Two-electron density-matrix bounds for triplet o-xylylene (C₈H₈), (8e, 8o)

The model geometry, chosen for the triplet, is planar C2v, with these bond lengths in Å: C1–C2, C7–C8 1.39; C2–C3, C6–C7 1.40; C2–C7 1.45; C3–C4, C5–C6 1.40; C4–C5 1.38; C1–H1, C8–H7 1.08; C1–H2, C8–H8 1.07; C3–H3, C6–H6 1.08; C4–H4, C5–H5 1.08. Angles: C3–C2–C1 120°, C7–C2–C1 123°, H1–C1–C2 120°, H2–C1–C2 123°, H3–C3–C2 118°, H4–C4–C3 120°. Dihedral: C3–C2–C1–H1 0°. H is the Coulomb Hamiltonian of 8 electrons in the 8 natural orbitals of a ³B₂ CASSCF/6-31G solution, with 24 inner orbitals (13 a₁, 11 b₂) kept full. This finite model is defined by its integrals in double precision, and its lower bounds say nothing about the continuum.

Orbitals (C2v labels; main atomic weights):
1 (b₁): π(C–C); C2/C7 2p 36%, C3/C6 2p 30%, C4/C5 2p 28%
2 (b₁): π(C4–C5, C2–C7); C4/C5 2p 53%, C2/C7 2p 33%
3 (a₂): π(C–C); C3/C6 2p 49%, C2/C7 2p 26%
4 (a₂): nonbonding π; C1/C8 2p 66%, C3/C6 2p 20%
5 (b₁): nonbonding π; C1/C8 2p 66%, C3/C6 2p 19%
6 (b₁): π*(C–C); C3/C6 2p 49%, C2/C7 2p 28%
7 (a₂): π*(C4–C5, C2–C7); C4/C5 2p 54%, C2/C7 2p 31%
8 (a₂): π*(C–C); C2/C7 2p 38%, C3/C6 2p 29%, C4/C5 2p 26%

The determinant Φ with occupations |22211000⟩ and unpaired spins up lies at −307.3960 hartree. E is H's lowest triplet eigenvalue, in millihartree (mEh) from there, and −E will be called the correlation energy. How closely does each positivity condition bound E, and what does it forbid?

Energy bounds are rounded outwards (lower ones down, upper ones up). The gaps and percentages that follow come from the printed numbers, and are rounded down where marked ≥.

⟨H⟩ is linear in the one- and two-electron density matrices (the moments), so its minimum under conditions that every state obeys is a lower bound, here certified in interval arithmetic. The minimizing moments are called the optimum. With annihilators a, occupations n = a†a and their total N, ⟨B†B⟩ ≥ 0 for any linear combination B of monomials aa (D), a†a† (Q) or a†a (G). For aaa (T1) or a†aa (T2), the three-electron terms cancel in ⟨B†B + BB†⟩ ≥ 0. With S_z = S = 1, the sum rules are ⟨X(N↑ − 5)⟩ = ⟨X(N↓ − 3)⟩ = ⟨XS₊⟩ = 0 for X = 1 or a†a. They fix 10 ↑↑, 15 ↑↓ and 3 ↓↓ electron pairs, and 3, 15 and 10 hole pairs. The 1,524 distinct moments fill blocks of these sizes.
operators | A₁ | A₂ | B₁ | B₂
D, Q, ΔS_z = 0 | 32 | 0 | 0 | 32
D, Q, ΔS_z = ±1 | 12 | 0 | 0 | 16
G, ΔS_z = 0 | 64 | 0 | 0 | 64
G, ΔS_z = ±1 | 32 | 0 | 0 | 32
T1, ΔS_z = ±1/2 | 0 | 112 | 112 | 0
T1, ΔS_z = ±3/2 | 0 | 28 | 28 | 0
T2, ΔS_z = ±1/2 | 0 | 368 | 368 | 0
T2, ΔS_z = ±3/2 | 0 | 112 | 112 | 0

H couples Φ by V = 52 mEh to a function with occupations |22120100⟩ that lies Δ = 331 above it, so those two alone reach about Δ/2 − √(V² + Δ²/4) = −8.0. Full CI (1,184 ³B₂ functions) gives a state Ψ with the leading weights |22211000⟩ 0.809, |22120100⟩ 0.029, |21220010⟩ 0.018, |21111110⟩ 0.014, |22102100⟩ 0.011, |20211020⟩ 0.010 and occupations 1.949, 1.891, 1.877, 1.039, 0.964, 0.124, 0.109, 0.047. Ψ proves E ≤ −102.106 and is numerically exact, so a lower bound's gap to that is its own slack. Among cheaper upper bounds, CISD (177 functions) gives −92.1, CISDT (587 functions) gives −96.3 and CISDTQ (1,005 functions) gives −101.919, with excitations counted by orbital occupations.

In the ladder, Pauli caps each spin orbital at one electron. An eigenvalue is the least value of a condition's mean square over B with coefficients of norm 1, and the last column has those below −10⁻⁵ of the next two conditions, at each optimum.
conditions | E ≥ | gap | gap over −E | seconds | eigenvalues
D | −2385 | 2282.894 | 2236% | 2.0 | Q −2.6, G −11
D+Pauli | −1937 | 1834.894 | 1797% | 1.9 | Q −1.0, G −5.0
DQ | −589 | 486.894 | 477% | 2.0 | G −2.2, T1 −0.38
DG | −121.73 | 19.624 | 19% | 2.9 | Q −0.030, T1 −0.032
DQG | −117.52 | 15.414 | 15% | 2.9 | T1 −0.016, T2 −0.025
DQG+T1 | −107.68 | 5.574 | 5.5% | 6.0 | T2 −0.0053
DQG+T2 | −102.934 | 0.828 | 0.81% | 41 | T1 −0.00011
DQG+T1+T2 | −102.927 | 0.821 | 0.80% | 46 | –

D alone lets orbital 2 [π(C4–C5, C2–C7)] hold 3.57 electrons, and Pauli closes 20% of the D gap.

The D+Pauli optimum violates Q, for example on orbitals 1, 3 [π(C–C)]. For B = a†₁↑a†₃↑, B†B = (1−n₁↑)(1−n₃↑) = 1 − n₁↑ − n₃↑ + n₁↑n₃↑ has the mean 0.001 in Ψ, but −0.916 in that optimum. In all, Q closes 73% of the D+Pauli gap. Imposing this inequality alone gains next to nothing. All of Q on these 2 orbitals gives E ≥ −1858, or 5.9% of the gain from Q.

The DQ optimum violates G, for example on orbitals 2 [π(C4–C5, C2–C7)], 3 [π(C–C)], 5 [nonbonding π] and 8 [π*(C–C)]. Take B₁ = a†₂↑a₈↓ and B₂ = a†₅↑a₃↓.
rounded mean of | Ψ | DQ
B₁†B₁ = (1−n₂↑)n₈↓ = n₈↓ − n₂↑n₈↓ | 0.003 | −0.049
B₂†B₂ = n₃↓(1−n₅↑) = n₃↓ − n₃↓n₅↑ | 0.034 | −0.179
B₁†B₂ = a†₈↓a₂↑a†₅↑a₃↓ = −a†₅↑a†₈↓a₃↓a₂↑ | −0.002 | 0.768
The last column's −0.179 for B₂ is already impossible, and the cross term makes it worse. For B = B₁ − B₂, ⟨B†B⟩ = −0.049 − 0.179 − 2×0.768 = −1.764, against 0.041 in Ψ. In all, G closes 97% of the DQ gap. Imposing this 2×2 block alone gains next to nothing. All of G on these 4 orbitals gives E ≥ −554, or 7.4% of the gain from G.

The DG optimum violates Q, for example on orbitals 2 [π(C4–C5, C2–C7)], 3 [π(C–C)], 6 [π*(C–C)] and 7 [π*(C4–C5, C2–C7)]. Take B₁ = a†₃↑a†₆↑ and B₂ = a†₂↑a†₇↑.
rounded mean of | Ψ | DG
B₁†B₁ = (1−n₃↑)(1−n₆↑) = 1 − n₃↑ − n₆↑ + n₃↑n₆↑ | 0.014 | 0.007
B₂†B₂ = (1−n₂↑)(1−n₇↑) = 1 − n₂↑ − n₇↑ + n₂↑n₇↑ | 0.016 | 0.007
B₁†B₂ = a₆↑a₃↑a†₂↑a†₇↑ = a†₂↑a†₇↑a₆↑a₃↑ | −0.006 | −0.015
In the last column the cross term's size exceeds the Cauchy–Schwarz limit √(0.007×0.007) = 0.007. For B = B₁ + B₂, ⟨B†B⟩ = 0.007 + 0.007 − 2×0.015 = −0.016, against 0.018 in Ψ. In all, Q closes 21% of the DG gap. Imposing this 2×2 block alone gives E ≥ −121.57, or 3.8% of the gain from Q. All of Q on these 4 orbitals gives E ≥ −121.47, or 6.2% of that gain.

The DQG optimum violates T1, for example on orbitals 1 [π(C–C)], 2 [π(C4–C5, C2–C7)], 3 [π(C–C)], 4 [nonbonding π], 7 [π*(C4–C5, C2–C7)] and 8 [π*(C–C)]. Take B₁ = a₇↑a₃↑a₁↓, B₂ = a₇↑a₄↑a₂↓ and B₃ = a₈↑a₃↑a₂↓ (braces are anticommutators).
rounded mean of | Ψ | DQG
{B₁†, B₁} = n₁↓n₃↑n₇↑ + (1−n₁↓)(1−n₃↑)(1−n₇↑) = 1 − n₁↓ − n₃↑ − n₇↑ + n₁↓n₃↑ + n₁↓n₇↑ + n₃↑n₇↑ | 0.0586 | 0.0562
{B₂†, B₂} = n₂↓n₄↑n₇↑ + (1−n₂↓)(1−n₄↑)(1−n₇↑) | 0.0156 | 0.0101
{B₃†, B₃} = n₂↓n₃↑n₈↑ + (1−n₂↓)(1−n₃↑)(1−n₈↑) | 0.0241 | 0.0097
{B₁†, B₂} = [n₇↑ + (1−n₇↑)]a†₁↓a†₃↑a₄↑a₂↓ = a†₁↓a†₃↑a₄↑a₂↓ | −0.0028 | −0.0060
{B₁†, B₃} = [n₃↑ + (1−n₃↑)]a†₁↓a†₇↑a₈↑a₂↓ = a†₁↓a†₇↑a₈↑a₂↓ | −0.0274 | −0.0239
{B₂†, B₃} = [n₂↓ + (1−n₂↓)]a†₄↑a†₇↑a₈↑a₃↑ = a†₄↑a†₇↑a₈↑a₃↑ | 0.0042 | 0.0080
For B = B₁ − B₂ + 2B₃, the last column gives ⟨B†B + BB†⟩ = 0.0562 + 0.0101 + 4×0.0097 + 2×0.0060 − 4×0.0239 − 4×0.0080 = −0.0105, against 0.0498 in Ψ. In all, T1 closes 64% of the DQG gap. Imposing this 3×3 block alone gains next to nothing. All of T1 on these 6 orbitals gives E ≥ −117.21, or 3.2% of the gain from T1.

The DQG optimum violates T2, for example on orbitals 3 [π(C–C)], 4 [nonbonding π], 7 [π*(C4–C5, C2–C7)] and 8 [π*(C–C)]. Take B₁ = a†₇↓a₈↑a₄↑, B₂ = a†₄↓a₈↑a₃↑ and B₃ = a†₇↓a₈↑a₃↑.
rounded mean of | Ψ | DQG
{B₁†, B₁} = n₄↑(1−n₇↓)n₈↑ + (1−n₄↑)n₇↓(1−n₈↑) = n₇↓ − n₄↑n₇↓ + n₄↑n₈↑ − n₇↓n₈↑ | 0.0190 | 0.0146
{B₂†, B₂} = n₃↑(1−n₄↓)n₈↑ + (1−n₃↑)n₄↓(1−n₈↑) | 0.0156 | 0.0122
{B₃†, B₃} = n₃↑(1−n₇↓)n₈↑ + (1−n₃↑)n₇↓(1−n₈↑) | 0.0188 | 0.0045
{B₁†, B₂} = −[n₈↑ + (1−n₈↑)]a†₄↑a†₄↓a₇↓a₃↑ = −a†₄↑a†₄↓a₇↓a₃↑ | 0.0006 | 0.0025
{B₁†, B₃} = [(1−n₇↓)n₈↑ − n₇↓(1−n₈↑)]a†₄↑a₃↑ = −(n₇↓ − n₈↑)a†₄↑a₃↑ | −0.0024 | −0.0058
{B₂†, B₃} = −[n₃↑n₈↑ − (1−n₃↑)(1−n₈↑)]a†₇↓a₄↓ = (1 − n₃↑ − n₈↑)a†₇↓a₄↓ | 0.0031 | 0.0066
For B = B₁ − B₂ + 2B₃, the last column gives ⟨B†B + BB†⟩ = 0.0146 + 0.0122 + 4×0.0045 − 2×0.0025 − 4×0.0058 − 4×0.0066 = −0.0098, against 0.0866 in Ψ. In all, T2 closes 95% of the DQG gap. Imposing this 3×3 block alone gains next to nothing. All of T2 on these 4 orbitals gives E ≥ −117.26, or 1.8% of the gain from T2.

T2 closes 85% of the DQG+T1 gap. Its eigenvalue −0.0053 at that optimum belongs to B = 0.39 a†₃↓a₈↑a₁↓ + 0.31 a†₂↓a₆↑a₁↓ + 0.25 a†₈↑a₇↑a₆↑ − 0.25 n₈↑a₆↑ − 0.20 n₁↓a₆↑ + …

The optima's moments, here and above, are uncertified. In this selection, n with no arrow counts both spins, and S is an orbital's spin.
rounded mean of | Ψ | DQG+T1+T2 | DQG+T1 | DQG | DQ
n₁ | 1.949 | 1.948 | 1.948 | 1.943 | 1.000
n₂ | 1.891 | 1.889 | 1.881 | 1.880 | 1.000
n₃ | 1.877 | 1.875 | 1.863 | 1.859 | 1.000
n₄ | 1.039 | 1.040 | 1.044 | 1.040 | 1.000
n₅ | 0.964 | 0.963 | 0.962 | 0.963 | 1.000
n₆ | 0.124 | 0.127 | 0.137 | 0.141 | 1.000
n₇ | 0.109 | 0.111 | 0.119 | 0.120 | 1.000
n₈ | 0.047 | 0.047 | 0.047 | 0.053 | 1.000
a†₇↑a†₇↓a₂↓a₂↑ | −0.102 | −0.102 | −0.102 | −0.101 | 0.000
a†₆↑a†₆↓a₃↓a₃↑ | −0.095 | −0.095 | −0.093 | −0.089 | 0.000
a†₆↑a†₆↓a₁↓a₁↑ | −0.038 | −0.039 | −0.046 | −0.059 | 0.000
S₄·S₅ | 0.223 | 0.222 | 0.220 | 0.222 | 0.342
S₃·S₆ | 0.015 | 0.015 | 0.017 | 0.017 | 0.094

So −102.927 ≤ E ≤ −102.106. CISD provably holds at least 92.1/117.52 ≥ 78.3% of the correlation energy by DQG, and 92.1/102.927 ≥ 89.4% by DQG+T1+T2.